Ground-state phase diagram of the Ising model on the ABC-stacked triangular lattice

The infinite ABC-stacked triangular lattice consists of the integer points (x, y, z) with x − y ≡ z mod 3, with metric R² = x² + xy + y² + 4z². Each site has a spin σ = ±1, and H = Σ J σᵢσⱼ, counting each pair once, with couplings labelled by symmetry class.

class | R² | example | pairs per site
1 | 3 | (0,0,0) to (1,1,0) | 3
2 | 5 | (0,0,0) to (1,0,1) | 3
5 | 11 | (0,0,0) to (2,1,1) | 6

Bound the ground-state energy per site, E₀, for all real J₁, J₂ and J₅.

With spatial averages C = ⟨σᵢσⱼ⟩, the energy per site is E = 3J₁C₁ + 3J₂C₂ + 6J₅C₅. An inequality that holds in every state of a small cluster can be averaged over all the cluster's symmetry images. That makes it a linear constraint on these moments in any configuration, periodic or not. Below, a, b, c, … are the values on a cluster's sites, in order, and brackets give the classes of their pairs.

On the triangle a (0,0,0), b (1,1,0), c (0,−1,1) [ab in class 1; ac in 2; bc in 5], ⟨(b+c−a)²⟩ = 3 − 2C₁ − 2C₂ + 2C₅ ≥ 1, as the sum is odd, so L₁ = 1 − C₁ − C₂ + C₅ ≥ 0.
On the sites of L₁, (a−b+c)² ≥ 1 gives L₂ = 1 − C₁ + C₂ − C₅ ≥ 0.
On the triangle a (0,0,0), b (1,1,0), c (1,0,1) [ab in 1; ac, bc in 2], (a+b−c)² ≥ 1 gives L₃ = 1 + C₁ − 2C₂ ≥ 0.
On (0,0,0), (−1,2,0), (2,1,1) [ab in 1; ac, bc in 5], (a+b−c)² ≥ 1 gives L₄ = 1 + C₁ − 2C₅ ≥ 0.
On the sites of L₄, (a+b+c)² ≥ 1 gives L₅ = 1 + C₁ + 2C₅ ≥ 0.
On the sites of L₃, (a+b+c)² ≥ 1 gives L₆ = 1 + C₁ + 2C₂ ≥ 0.
On (2,−1,0), (0,0,0), (1,1,0) [all pairs in class 1], (a+b+c)² ≥ 1 gives L₇ = 1 + 3C₁ ≥ 0.
On a (1,−2,0), b (2,−1,0), c (0,0,0), d (3,0,0), e (1,1,0), f (−1,2,0), g (2,−2,1), k (0,−1,1), l (3,−1,1), m (−1,1,1), o (2,1,1), p (0,2,1), r (3,−2,2), s (1,−1,2), t (−1,0,2), u (2,0,2), v (0,1,2), w (1,2,2), add these lines, whose means follow the arrows:
  10(gk + gl + km + lo + mp + op) + 3(ab + ac + bd + cf + de + ef + rs + ru + st + tv + uw + vw) − 4(bc + be + ce + su + sv + uv) → 72C₁
  −6(ag + ak + bg + bl + ck + cm + dl + do + eo + ep + fm + fp + gr + gs + ks + kt + lr + lu + mt + mv + ou + ow + pv + pw) → −144C₂
  9(bm + bp + cl + co + eg + ek + gv + ku + lv + mu + os + ps) + 3(al + am + dg + dp + fk + fo + gt + kr + lw + mw + or + pt) → 144C₅
  2(ar + at + dr + dw + ft + fw) − 4(bv + cu + es) → 0, in a further class 8, with R² = 20
Over 2¹⁸ states the least sum is −120, so L₈ = 5 + 3C₁ − 6C₂ + 6C₅ ≥ 0.
On the sites of L₈, add:
  10(gk + gl + km + lo + mp + op) + 3(ab + ac + bd + cf + de + ef + rs + ru + st + tv + uw + vw) − 4(bc + be + ce + su + sv + uv) → 72C₁
  6(ag + ak + bg + bl + ck + cm + dl + do + eo + ep + fm + fp + gr + gs + ks + kt + lr + lu + mt + mv + ou + ow + pv + pw) → 144C₂
  −3(al + am + dg + dp + fk + fo + gt + kr + lw + mw + or + pt) − 9(bm + bp + cl + co + eg + ek + gv + ku + lv + mu + os + ps) → −144C₅
  2(ar + at + dr + dw + ft + fw) − 4(bv + cu + es) → 0, in class 8
Over 2¹⁸ states the least sum is −120, so L₉ = 5 + 3C₁ + 6C₂ − 6C₅ ≥ 0.

These enclose a polytope with 10 vertices. As E is linear, its least value at a vertex bounds E₀ from below.

vertex | k with Lₖ = 0 | C₁ | C₂ | C₅ | E
I | 1, 2, 3, 4 | 1 | 1 | 1 | 3J₁ + 3J₂ + 6J₅
II | 1, 2, 5, 6 | 1 | −1 | −1 | 3J₁ − 3J₂ − 6J₅
III | 3, 4, 7 | −1/3 | 1/3 | 1/3 | J₂ + 2J₅ − J₁
IV | 5, 6, 7 | −1/3 | −1/3 | −1/3 | −J₁ − J₂ − 2J₅
V | 2, 4, 9 | 1/9 | −1/3 | 5/9 | (J₁ − 3J₂ + 10J₅)/3
VI | 3, 5, 7, 8 | −1/3 | 1/3 | −1/3 | J₂ − J₁ − 2J₅
VII | 4, 6, 7, 9 | −1/3 | −1/3 | 1/3 | 2J₅ − J₁ − J₂
VIII | 1, 3, 8 | 1/9 | 5/9 | −1/3 | (J₁ + 5J₂ − 6J₅)/3
IX | 1, 5, 8 | 1/9 | 1/3 | −5/9 | (J₁ + 3J₂ − 10J₅)/3
X | 2, 6, 9 | 1/9 | −5/9 | 1/3 | (J₁ − 5J₂ + 6J₅)/3

Periodic structures realize these:
I: σ = +1 everywhere.
II: σ = −1 only where z ≡ 0 mod 2 (2-site cell).
III: σ = −1 only where x + z ≡ 0 mod 2 (2-site cell).
IV: σ = −1 only where y ≡ 0 mod 2 (2-site cell).
V: σ = −1 only where 4x + 2y − z ≡ 0 mod 9 (3-site cell).
VI: σ = −1 only where y ≡ 0, 1 mod 4 (4-site cell).
VII: σ = −1 only where y + 2z ≡ 0, 1 mod 4 (4-site cell).
VIII: σ = −1 only where y ≡ 0, 1, 2 mod 6 (6-site cell).
IX: σ = −1 only where 4x + 2y − z ≡ 0, 3, 6 mod 18 (6-site cell).
X: σ = −1 only where 2x − y + z ≡ 0, 1, 2 mod 6 (6-site cell).

As all 10 are realized, the bound is always exact. A realized vertex is a ground state wherever no adjacent vertex (in brackets) is lower, for example:
IV: 2J₁ ≥ J₂ + 2J₅ (II), J₂ ≥ 0 (VI), J₅ ≥ 0 (VII).
V: 2J₁ + 3J₂ + 2J₅ ≥ 0 (I), J₁ + J₅ ≤ 0 (VII), J₂ + 2J₅ ≤ 0 (X).
VI: J₅ ≥ 0 (III), J₂ ≤ 0 (IV), 2J₁ + J₂ ≥ 0 (VIII), J₁ ≥ J₅ (IX).
VII: J₂ ≥ 0 (III), J₅ ≤ 0 (IV), J₁ + J₅ ≥ 0 (V), 2J₁ ≥ J₂ (X).
VIII: 2J₁ + J₂ + 6J₅ ≥ 0 (I), 2J₁ + J₂ ≤ 0 (VI), J₂ + 2J₅ ≤ 0 (IX).
IX: 2J₁ ≥ 3J₂ + 2J₅ (II), J₅ ≥ J₁ (VI), J₂ + 2J₅ ≥ 0 (VIII).
X: 2J₁ ≥ J₂ + 6J₅ (II), J₂ + 2J₅ ≥ 0 (V), J₂ ≥ 2J₁ (VII).

The last table starts from the box in which each moment has its own range, and admits the Lₖ by cluster size. It counts the region's vertices and those that a structure realizes. The searches whose results were kept took 3 s.

inequalities | vertices | realized | relative volume
none | 8 | 2 | 6.51
up to 3 sites | 8 | 6 | 1.004
up to 18 sites | 10 | 10 | 1.000